Bose–Hubbard model on the star lattice at fixed chemical potential: moment bootstrap

Each site of the infinite star lattice (the 3.12.12 tiling, whose triangles are joined by link bonds) holds any number of bosons, n = b†b. A site has 2 triangle bonds and 1 link bond.
H = −Σ_triangle (b_i†b_j + h.c.) − 0.1 Σ_link (b_i†b_j + h.c.) + ¾ Σ n_i(n_i − 1) + ½ Σ n_i.
Bound e, the lowest energy per site over all particle numbers.

Bounds and proved ranges are rounded outwards (lower ends down, upper ends up). Gaps come from the rounded bounds.

For a first lower bound, dropping (b_i − b_j)†(b_i − b_j) ≥ 0 from every bond leaves ¾n(n − 1) − 1.6n on each site. For n = 0, 1, 2, … this convex function starts 0, −1.6, −1.7, −0.3, 2.6, so e ≥ −1.7.

Trial states give the upper bounds −1.0527 from a mean-field product with ⟨n⟩ = 1.27 and |⟨b⟩| = 1.09; −1.1705 from a product of clusters of 3 sites.

The bootstrap works with the moments of a large periodic lattice's ground state, which stays a ground state when averaged over the space group, complex conjugation and the global phase. Let 1 be a neighbour of site 0 across a triangle bond and 2 be a neighbour across a link bond, and average over the choices. Then
e = ½⟨n⟩ + ¾⟨b†²b²⟩ − 2⟨b₀†b₁⟩ − 0.1⟨b₀†b₂⟩.
Minimizing this under constraints that the ground state obeys gives a lower bound. For any operators O, the matrix ⟨O†O′⟩ is positive (positivity), and ⟨[H, O]⟩ = 0 (stationarity). As no O can lower the energy, the matrix G(O, O′) = ½⟨O†[H, O′] + O′†[H, O]⟩ is positive too (stability). For example,
G(b, b) = −½⟨n⟩ − (3/2)⟨b†²b²⟩ + 2⟨b₀†b₁⟩ + 0.1⟨b₀†b₂⟩
G(b†, b†) = 1/2 + (7/2)⟨n⟩ + (3/2)⟨b†²b²⟩ − 2⟨b₀†b₁⟩ − 0.1⟨b₀†b₂⟩
G(n, n) = 2⟨b₀†b₁⟩ + 0.1⟨b₀†b₂⟩
G(b², b²) = −(5/2)⟨b†²b²⟩ − 3⟨b†³b³⟩ + 4⟨b₀†²b₀b₁⟩ + 0.2⟨b₀†²b₀b₂⟩
G(b†b², b†b²) = −2⟨b†²b²⟩ − 5⟨b†³b³⟩ − (3/2)⟨b†⁴b⁴⟩ + 4⟨b₀†²b₀b₁⟩ + 0.2⟨b₀†²b₀b₂⟩ + 2⟨b₀†³b₀²b₁⟩ + 0.1⟨b₀†³b₀²b₂⟩
G(b†², b†²) = 5 + 28⟨n⟩ + (41/2)⟨b†²b²⟩ + 3⟨b†³b³⟩ − 8⟨b₀†b₁⟩ − 0.4⟨b₀†b₂⟩ − 4⟨b₀†²b₀b₁⟩ − 0.2⟨b₀†²b₀b₂⟩
G(b, b†b²) = −2⟨b†²b²⟩ − (3/2)⟨b†³b³⟩ + 2⟨b₀†²b₀b₁⟩ + 0.1⟨b₀†²b₀b₂⟩

The first rung is positivity for the operators 1, b₀², b₀³, and b, b† and n on site 0 and its 3 neighbours. Later rungs add stationarity and stability, which grow with the moments in use, and these groups of operators with their adjoints (not counting any that the first rung has):
hops (6 operators): b_i†b_j, n_j on bonds at site 0
far (36 operators): b within four steps
two-step (14 operators): b_i†b_k for two-step paths that contain site 0, other than the hops
cubics (32 operators): b_i, n_i b_i, n_i b_j, b_i†b_j² on the hops' bonds
pairs (13 operators): b_i², b_i b_j there
quartics (19 operators): b_i†²b_i², b_i†²b_i b_j, n_i n_j there
integers: ⟨O†(n₀ − m)(n₀ − m − 1)O′⟩ is positive, for m = 0…3 and O of degree 2 or less
Each dual certificate is checked in interval arithmetic. Its residual is controlled by a priori bounds ⟨b†ᵏbᵏ⟩ ≤ 2.1, 2.9, 5.4, 11, … for k = 1, 2, …, which follow from G(bᵏ, bᵏ) ≥ 0.

Each row keeps the earlier constraints. Where there was a choice, the first column shows the gap that each candidate would leave, and the best was taken. Gaps to −1.1705 are relative to the size of the best trial state's hopping energy, which is 2.65.
gap if added | added | moments | largest matrix | e ≥ | gap | seconds (other candidates excluded)
– | first rung | 9 | 5 | −1.8409 | 25% | 0.02
– | stationarity and stability | 16 | 5 | −1.8409 | 25% | 0.02
hops 3.3%, far 25%, two-step 6.2%, cubics 3.5%, pairs 25%, quartics 21%, integers 20%* | hops | 60 | 11 | −1.2576 | 3.3% | 0.04
far 3.3%, two-step 2.8%, cubics 1.8%, pairs 2.7%, quartics 1.7%, integers 3.3% | quartics | 141 | 30 | −1.2152 | 1.7% | 0.07
far 1.7%, two-step 1.3%, cubics 1.4%, pairs 1.7%, integers 1.6% | two-step | 187 | 44 | −1.2049 | 1.3% | 0.1
far 1.3%, cubics 1.1%, pairs 1.3%, integers 1.3% | cubics | 323 | 44 | −1.2007 | 1.1% | 0.3
far 0.84%, pairs 1.1%, integers 1.1% | far | 771 | 44 | −1.1928 | 0.84% | 2
pairs 0.84%, integers 0.84% | pairs | 771 | 44 | −1.1928 | 0.84% | 1
– | integers | 777 | 44 | −1.1928 | 0.84% | 2
The last rung has 129 stationarity equations. Its gap is 2.2% without stability, 1.2% without cubics, 1.2% without quartics, 1.1% without far, 1.1% without two-step, 0.96% without hops, 0.87% without stationarity and still 0.84% without integers or without pairs. An asterisk means that the solver stalled short of the optimum, and the entry is the best that was certified with those constraints or some of them.

Some optimal moments of the first and last rungs follow. They are uncertified, and quantities at an optimum use their unrounded values. Extremizing a moment on the last rung, with the energy held below the best trial state's, proves a range for it. A dash marks a first-rung moment that isn't in e.
moment | first rung | last rung | proved range
⟨n⟩ | 1.57 | 1.33 | 1.21 to 1.44
⟨b†²b²⟩ | 0.89 | 1.08 | 0.85 to 1.31
⟨b₀†b₁⟩ | 1.57 | 1.28 | 1.17 to 1.40
⟨b₀†b₂⟩ | 1.57 | 1.00 | 0.56 to 1.18
⟨n₀n₁⟩ | – | 1.50 | 1.21 to 1.79
⟨b†³b³⟩ | – | 0.48 | 0.29 to 0.67
At the last optimum, G(b, b†b²)² ≤ G(b, b) G(b†b², b†b²) reads 0.284² ≤ 0.383 × 1.87. The density is strictly between 1 and 2, which excludes a Mott insulator of integer filling. Maximizing e under the same constraints, with no trial state, gives e ≤ −0.9072. In all, −1.1928 ≤ e ≤ −1.1705. Fitted to the last rung's moments, the operator A ≈ b₀ + 0.27n₀b₀ − 0.53 Σ_triangle b_j − 0.035 Σ_link b_j + 0.012n₀ Σ_triangle b_j − 0.0011n₀ Σ_link b_j − 0.1 Σ_triangle n_j b_j − 0.0029 Σ_link n_j b_j has ⟨A†A⟩ = 0.00012 before rounding, against 1.3 for its first term alone, so its square is a nearly tight constraint.

With stationarity, stability, hops, quartics and two-step added, at other chemical potentials:
coefficient of Σ n | e ≥ | trial state's e | ⟨n⟩
5/4 | −0.406 | −0.381 | 0.60 to 0.94
7/8 | −0.755 | −0.725 | 0.85 to 1.21
1/8 | −1.755 | −1.715 | 1.36 to 1.74
−1/4 | −2.402 | −2.359 | 1.63 to 2.01